Moment hierarchy for the spin-1/2 Heisenberg model on the line graph of the simple cubic lattice, J = (0.6, 1)

Spins 1/2 sit on the infinite line graph of the simple cubic lattice (a site on each of its bonds, with two sites joined if those bonds meet). Its 3D cell has three sites (A1 to A3), and A2(0,1,0) is A2 shifted by (0,1,0) cells. Each cell's 15 bonds form two symmetry classes:
class 1, J₁ = 0.6: A1–A2, A1–A2(0,1,0), A1–A2(0,0,1), A1–A2(0,1,1), A1–A3, A1–A3(1,0,0), A1–A3(0,1,0), A1–A3(1,1,0), A2–A3, A2–A3(1,0,0), A2–A3(0,0,−1), A2–A3(1,0,−1) (making a connected net)
class 2, J₂ = 1: A1–A1(0,1,0), A2–A2(0,0,1), A3–A3(1,0,0) (making chains)
H = Σ J Sᵢ·Sⱼ counts each bond once, with ħ = 1. Bound the ground-state energy per site, e.

Bounds and proved ranges are rounded outwards (lower ends down, upper ends up), and a tiny safety margin can shift even round values. Gaps and percentages come from the printed numbers.

Let c₁, c₂ be the means of ⟨S·S⟩ over each class. Then e = 2.4 c₁ + c₂. Adding angular momenta shows 2c₂ ≥ −1 on a two-arm star (A1, A1(0,1,0), A1(0,−1,0)) and 8c₁ + 2c₂ ≥ −3/2 on a 5-site simplex (A1, A2, A3, A1(0,−1,0), A3(1,0,0)). Multiplying by 0.2 and 0.3 and summing gives e ≥ −0.6500.

Any state bounds e from above. These repeat a unit along the given cell vectors, perhaps with commuting or disjoint gates on top, so that interval arithmetic can evaluate them on the infinite lattice.
optimized unit | repeated by | e ≤
six unentangled spins | (1,1,0) (1,0,1) (0,1,1) | −0.25 + 10⁻⁶
six spins with 30 commuting gates exp(−iθSᶻSᶻ), one a bond, in local axes | (1,1,0) (1,0,1) (0,1,1) | −0.4172
one 12-site cluster | (1,1,0) (1,0,−2) (1,−1,0) | −0.3854
one 12-site cluster joined by three 4-site gates | (1,1,−2) (1,0,1) (0,1,1) | −0.4376

The matrix ⟨P†Q⟩ over any list of operators is positive semidefinite in every state. A ground state averaged over symmetries keeps its energy, so entries can be equated under translations and 48 point operations, and many vanish or coincide by spin symmetries and time reversal. Optimizing over the remaining entries, or moments, is a semidefinite program, whose dual certificate is verified in interval arithmetic. The list is centred on A1, with 1 included, and reach is the sum of an operator's sites' distances from the centre, in bonds. For example, with A1, A2, A1(0,1,0) as sites 0 to 2, the matrix's real part, summed over components, includes
P \ Q | S₀ | S₁ | S₂ | iS₀×S₁ | iS₀×S₂
S₀ | 3/4 | c₁ | c₂ | −c₁ | −c₂
S₁ | c₁ | 3/4 | ⟨S₁·S₂⟩ | c₁ | 0
S₂ | c₂ | ⟨S₁·S₂⟩ | 3/4 | 0 | c₂
iS₀×S₁ | −c₁ | c₁ | 0 | 3/8 − (1/2)c₁ | (1/2)⟨S₁·S₂⟩
iS₀×S₂ | −c₂ | 0 | c₂ | (1/2)⟨S₁·S₂⟩ | 3/8 − (1/2)c₂

rung | operators added (how many) | moments | e ≥ | relative gap to −0.4376 | uncertified c₁, c₂ | seconds
1 | Sᵢ to reach 1 (11) | 7 | −0.7501 | 71% | 0.00, −0.75 | <0.1
2 | Sᵢ·Sⱼ on bonds to reach 3 (80) | 126 | −0.5970 | 36% | −0.02, −0.55 | <0.1
3 | Sᵢ×Sⱼ on bonds to reach 2 (30) | 167 | −0.5339 | 22% | −0.03, −0.46 | 0.1
4 | rank-2 SᵢSⱼ on bonds to reach 3 (80) | 343 | −0.5339 | 22% | −0.03, −0.46 | 0.2
5 | products of spins two steps apart to reach 2 (213) | 884 | −0.5241 | 20% | −0.03, −0.45 | 1
6 | three-spin products to reach 2 (180) | 884 | −0.5183 | 18% | −0.03, −0.44 | 3
7 | three-spin products to reach 3 (460) | 1789 | −0.4921 | 12% | −0.02, −0.43 | 15
Rank 2 is the symmetric traceless part of the tensor product, and pairs two steps apart get all three products. Three-spin products live on connected triples, as Sᵢ(Sⱼ·Sₖ) and Sᵢ·(Sⱼ×Sₖ). The levels of a two-arm star require 2c₂ ≥ −1, but rungs 1 and 2 have −1.50 and −1.10. Rung 3 has −0.92.

Starting from rung 6's −0.5183, each group of operators is either dropped or extended by one shell, and the extensions' gains were used to choose rung 7:
operators | e ≥ if dropped | next reach (how many) | moments | e ≥ if extended
Sᵢ | −0.5186 | 2 (57) | 884 | −0.5175
Sᵢ·Sⱼ on bonds | −0.5211 | 4 (196) | 1342 | −0.5173
Sᵢ×Sⱼ on bonds | −0.5186 | 3 (80) | 884 | −0.5144
rank-2 SᵢSⱼ on bonds | −0.5199 | 4 (196) | 2219 | −0.5183
products of spins two steps apart | −0.5245 | not run | – | –
three-spin products | −0.5241 | 3 (460) | 1789 | −0.4921
Dropping products of spins two steps apart costs most, 0.0062 or 7.7% of that rung's gap. Of the extensions that were run, that of three-spin products gains most, 0.0262 or 32% of that rung's gap. Adding Sᵢ·Sⱼ on bonds gained 0.1531 at first, but only 0.0028 of that is lost by dropping them now.

Rung 7 raises the −0.6500 worked out above to −0.4921, with a separate certificate that isn't printed. So −0.4921 ≤ e ≤ −0.4376, which is 0.1876 to 0.2421 below the unentangled state's −0.25. Minimizing and maximizing a mean under rung 6 and e ≤ −0.4376 bounds it too.
symmetry-averaged mean | rung 7, uncertified | best trial state | proved range
c₁ | −0.024 | −0.010 | −0.107 to 0.015
c₂ | −0.434 | −0.414 | −0.481 to −0.182
S·S on A1–A1(1,0,0) (2 steps) | 0.019 | not run | −0.278 to 0.230
S·S on A1–A2(1,0,0) (2 steps) | 0.004 | not run | −0.077 to 0.076
S·S on A1–A1(1,0,1) (3 steps) | 0.025 | not run | ≥ −0.561
S·S on A1–A1(1,1,1) (3 steps) | −0.006 | not run | ≥ −0.523

At other values of J₁, rung 6 and a state with commuting gates, its repeating unit and angles chosen afresh for each row, give these bounds, beside the rung's uncertified means:
J₁ | e ≥ | e ≤ | relative gap | c₁ | c₂ | S·S on A1–A1(1,0,0)
0 | −0.4804 | −0.4045 | 19% | 0.00 | −0.48 | 0.00
0.2 | −0.4858 | −0.4058 | 20% | −0.01 | −0.48 | −0.001
0.4 | −0.4979 | −0.4099 | 21% | −0.02 | −0.47 | 0.004
0.8 | −0.5498 | −0.4289 | 28% | −0.05 | −0.39 | 0.01
1 | −0.6081 | −0.4139 | 47% | −0.12 | −0.12 | 0.03
1.4 | −0.8760 | −0.6629 | 32% | −0.18 | 0.14 | 0.05